E⊗e Jahn–Teller model with spin–orbit splitting: sixth level of a sector

A doublet (σz = ±1, σ₊ = σ₋† = |↑⟩⟨↓|) couples to the two circular components a and b of an untruncated vibration. In units of a's quantum,
H = a†a + b†b + 2.5σz + 1.5(aσ₊ + a†σ₋) + 1.5(b†σ₊ + bσ₋).
Enclose the sixth-lowest eigenvalue E among the states that H connects to |0,0,↓⟩ (no quanta in a, none in b).

Bounds are rounded outwards (lower ones down, upper ones up). Gaps come from the printed numbers.

aσ₊ annihilates |0,0,↓⟩, and b†σ₊ and a†σ₋ alternately generate |0,0,↓⟩, |0,1,↑⟩, |1,1,↓⟩, |1,2,↑⟩, |2,2,↓⟩, …. In this chain d(n) = ⟨n|H|n⟩ and β(n) = ⟨n−1|H|n⟩², counting sites from 0.
|j,j,↓⟩: d(2j) = j + j − 2.5 = 2j − 2.5, β(2j) = 2.25j.
|j,j+1,↑⟩: d(2j+1) = j + (j+1) + 2.5 = 2j + 3.5, β(2j+1) = 2.25(j+1).
Thus d = −2.5, 3.5, −0.5, 5.5, 1.5, 7.5, 3.5, 9.5, … and β = 0, 2.25, 2.25, 4.5, 4.5, 6.75, 6.75, 9, ….

For any weight q > 0, a link can lower the energy by at most qψ(n)² + (β/q)ψ(n−1)², by a completed square. So H ≥ diag R, with R(n) = d(n) − q(n) − β(n+1)/q(n+1) and q(0) = 0. For the tail, q(2j) = 0.625j and q(2j+1) = j+1 give
R(2j) = 2j − 2.5 − 0.625j − 2.25 = 1.375j − 4.75,
R(2j+1) = 2j + 3.5 − (j+1) − 3.6 = j − 1.1.
Beyond site 15, R(n) ≥ R(16) = 6.25 ≥ x = 4.18, so there the pivots of H − x, eliminated inwards by p(n) = d(n) − x − β(n+1)/p(n+1), are at least q(n). From q(16) = 5, rounding down:
p(15): 13.32 − 18/5 → 9.72
p(14): 7.32 − 18/9.72 → 5.468
p(13): 11.32 − 15.75/5.468 → 8.439
p(12): 5.32 − 15.75/8.439 → 3.453
p(11): 9.32 − 13.5/3.453 → 5.41
p(10): 3.32 − 13.5/5.41 → 0.824
p(9): 7.32 − 11.25/0.824 → −6.333
p(8): 1.32 + 11.25/6.333 → 3.096
p(7): 5.32 − 9/3.096 → 2.413
p(6): −0.68 − 9/2.413 → −4.41
p(5): 3.32 + 6.75/4.41 → 4.85
p(4): −2.68 − 6.75/4.85 → −4.072
p(3): 1.32 + 4.5/4.072 → 2.425
p(2): −4.68 − 4.5/2.425 → −6.536
p(1): −0.68 + 2.25/6.536 → −0.336
p(0): −6.68 + 2.25/0.336 → 0.016
With five negative pivots, Sylvester's law of inertia allows at most five levels below x, so E ≥ 4.18.

Cutting the chain after site 15 can only raise each level (Ritz). At x = 4.182, rounding up:
p(15): 13.318 → 13.318
p(14): 7.318 − 18/13.318 → 5.967
p(13): 11.318 − 15.75/5.967 → 8.679
p(12): 5.318 − 15.75/8.679 → 3.504
p(11): 9.318 − 13.5/3.504 → 5.466
p(10): 3.318 − 13.5/5.466 → 0.849
p(9): 7.318 − 11.25/0.849 → −5.932
p(8): 1.318 + 11.25/5.932 → 3.215
p(7): 5.318 − 9/3.215 → 2.519
p(6): −0.682 − 9/2.519 → −4.254
p(5): 3.318 + 6.75/4.254 → 4.905
p(4): −2.682 − 6.75/4.905 → −4.058
p(3): 1.318 + 4.5/4.058 → 2.427
p(2): −4.682 − 4.5/2.427 → −6.536
p(1): −0.682 + 2.25/6.536 → −0.337
p(0): −6.682 + 2.25/0.337 → −0.005
Six are negative, so E < 4.182.

Likewise, with more digits and enough sites to converge, for levels 1 to 7:
level | uncoupled | lower | upper
1 | −2.5 | −2.9335 | −2.9334
2 | −0.5 | −1.6577 | −1.6576
3 | 1.5 | −0.2168 | −0.2167
4 | 3.5 | 1.3060 | 1.3061
5 | 3.5 | 2.8805 | 2.8806
6 | 5.5 | 4.1810 | 4.1811
7 | 5.5 | 4.4993 | 4.4994
Levels 6 and 7 stay at least 0.318 apart.

Levels 5 to 7 have the mean spacing D ≈ 0.809. Each row is a separate certificate, whose pivots keep more digits than the worked ones.
last site kept | lower (pivots) | upper (chain cut there) | gap/D | time
5 | −0.63 (tail) | 8.72 | 12 | 4 ms
7 | 0.75 (tail) | 6.71 | 7.4 | 5 ms
10 | 3.50 (tail) | 4.19 | 0.85 | 5 ms
13 | 4.1802 | 4.1821 | 0.0023 | 6 ms
16 | 4.181006 | 4.181037 | 3.8e-5 | 6 ms
20 | 4.181018746 | 4.181018758 | 1.5e-8 | 6 ms
(tail): set by the least R further out.

The uncertified eigenvector's largest weights are 84.9% on |0,1,↑⟩, 4.5% on |1,1,↓⟩ and 4.3% on |0,0,↓⟩, with ⟨a†a⟩ ≈ 0.187, ⟨b†b⟩ ≈ 1.08 and ⟨σz⟩ ≈ 0.783.